Bounds on the spin states of a linear bridge between two t₂g¹ ions

The cluster has eight orbitals and six electrons, with model parameters in eV:
- ions A and B: orbitals xz, yz and xy at ε = 2, with yz raised by 0.3; U = 6, J = 1
- ligand L: orbitals x and y at ε = 0; no interaction
Each atom has Σ εᵢnᵢ + U Σ nᵢ↑nᵢ↓, plus Kanamori's (U − 5J/2)nᵢnⱼ − 2J Sᵢ·Sⱼ + J(c†ᵢ↑c†ᵢ↓cⱼ↓cⱼ↑ + h.c.) for each pair of its orbitals. The hopping −t Σσ (c†ᵢσ cⱼσ + h.c.) has t = 0.6 for A(xz)–L(x), A(yz)–L(y), B(xz)–L(x) and B(yz)–L(y).

E(S) is this finite model's lowest energy with total spin S, measured from 4 eV, the rounded minimum without hopping. Which spin is lowest, and how much of the Hilbert space does a proof need?

Bounds are rounded outwards (lower ones down, upper ones up, after a tiny safety margin that can shift even round values). Unless stated otherwise, differences and percentages come from the printed numbers, and those marked ≤ are rounded up.

Write n(s) for an atom with n electrons and spin s. The atomic multiplets used below are
- A and B: 1(1/2) at 2; 2(1) at 7 and 7.3; 2(0) at 9 and 9.3; 3(3/2) at 15.3; 3(1/2) at 18.256 and 18.3
- L: 0 for any filling

Sort the states of spin S into classes by the multiplet on each atom, merging classes that differ by a symmetry of the bond pattern. If a state's parts have lengths xₖ, then ⟨H⟩ ≥ Σ fₖxₖ² − 2Σ τₖₗxₖxₗ, where fₖ is class k's atomic energy and τₖₗ, for l < k, is the norm of the hopping between two classes. So this comparison matrix's lowest eigenvalue bounds E(S) from below. H also conserves the parity of the electron count in each of {A(xz), L(x), B(xz)}, {A(yz), L(y), B(yz)}, A(xy) and B(xy), so each parity sector can have its own matrix, and E(S) is at least the least of their bounds. Numerically a lowest state lies in (even, even, odd, odd) for S = 0 and 1. There the matrix has 47 classes for S = 0 and 55 classes for S = 1, of which the table lists the main ones.

class | A L B | f | τ to earlier rows, S = 0 | τ to earlier rows, S = 1 | x² at the bound, S = 0 | true weight
1 | 1(1/2) 4(0) 1(1/2) | 0 | – | – | 0.913 | 0.916
2 | 2(1) 3(1/2) 1(1/2) | 5 | 1.04 to 1 | 1.04 to 1 | 0.037 | 0.037
3 | 2(1) 3(1/2) 1(1/2) | 5.3 | 1.04 to 1 | 1.04 to 1 | 0.034 | 0.033
4 | 2(0) 3(1/2) 1(1/2) | 7 | 0.600 to 1 | 0.600 to 1 | 0.007 | 0.006
5 | 2(0) 3(1/2) 1(1/2) | 7.3 | 0.600 to 1 | 0.600 to 1 | 0.006 | 0.006
6 | 2(1) 2(0) 2(1) | 10 | 0.849 to 2 | 0.849 to 2 | 0.0003 | 0.0002
7 | 2(1) 2(0) 2(1) | 10.3 | 0.424 to 2, 0.424 to 3 | 0.424 to 2, 0.424 to 3 | 0.0002 | 0.0002
8 | 2(1) 2(1) 2(1) | 10.3 | 0.600 to 2, 0.600 to 3 | 0.735 to 2, 0.735 to 3 | 0.0005 | 0.0004
9 | 2(1) 2(0) 2(1) | 10.6 | 0.849 to 3 | 0.849 to 3 | 0.0002 | 0.0002
10 | 2(1) 2(0) 2(0) | 12 | no such state | 0.600 to 2, 0.600 to 4 | – | –
11 | 3(3/2) 2(1) 1(1/2) | 13.3 | 0.693 to 2, 0.693 to 3 | 0.693 to 2, 0.693 to 3 | 0.0004 | 0.0004
12 | 3(1/2) 2(0) 1(1/2) | 16.256 | 0.590 to 2, 0.439 to 3, 0.340 to 4, 0.253 to 5 | 0.590 to 2, 0.439 to 3, 0.340 to 4, 0.253 to 5 | 0.0002 | 0.0001
13 | 3(1/2) 2(0) 1(1/2) | 16.3 | 0.424 to 2, 0.424 to 3, 0.424 to 4, 0.424 to 5 | 0.424 to 2, 0.424 to 3, 0.424 to 4, 0.424 to 5 | 0.0002 | 0.0001
14 | 3(1/2) 2(1) 1(1/2) | 16.3 | 0.245 to 2, 0.245 to 3, 0.735 to 4, 0.735 to 5 | 0.490 to 2, 0.490 to 3, 0.735 to 4, 0.735 to 5 | 0.0002 | 0.00008
the rest | … | … | … | … | 0.0005 | 0.0004

With their entries unrounded, the whole matrices' lowest eigenvalues are at least −0.51039 and −0.52360. Next, keep all states below a cut in f. Alone they give an upper bound. Keeping their coupling to the rest, whose own block is replaced by floors from its comparison matrix, gives a lower bound. For S = 0 the cuts keep 9, 55, 117 and 302 of 1176 states. The last row is a verified diagonalization, and the others took 21 s in all.

method | E(0) | E(1)
classes by charge alone | ≥ −0.58952 | ≥ −0.60606
classes by multiplet | ≥ −0.68074 | ≥ −0.75296
classes by multiplet and parity | ≥ −0.51039 | ≥ −0.52360
cut at 1 eV | [−0.511, 0.001] | [−0.524, 0.001]
cut at 6 eV | [−0.511, −0.390] | [−0.521, −0.390]
cut at 10 eV | [−0.51013, −0.47845] | [−0.51206, −0.47845]
cut at 16 eV | [−0.50462, −0.49763] | [−0.50443, −0.49744]
all states | [−0.504238, −0.504237] | [−0.504029, −0.504028]

For S = 0 the multiplet bound in the sector shown misses the last row's upper end by 0.006153 eV, or 1.2% of |E(0)|, which measures the gain from hopping. Making the true state's couplings between classes all negative accounts for 0.5% of the unrounded slack; that part is interference around loops of classes. Finer classes needn't help: for S = 0 and 1, splitting the charge classes by multiplet lowers the bound. The ground state is a singlet, as the same diagonalization puts the spins not shown at or above 4.659 eV, and the triplet is 0.208 to 0.210 meV higher. Only the last row puts every other spin shown above its energy. Comparing the bounds by multiplet and parity with each other would wrongly favour S = 1.

With every hopping scaled, the bound by multiplet and parity and a Lanczos vector give these brackets.

factor | E(0) | E(1) | width/|E(0)|
0.25 | [−0.03250, −0.03246] | [−0.03255, −0.03246] | ≤0.13%
0.5 | [−0.12947, −0.12905] | [−0.1304, −0.1290] | 0.33%
1.5 | [−1.124, −1.095] | [−1.184, −1.094] | 2.6%
2 | [−1.942, −1.865] | [−2.109, −1.863] | 4.1%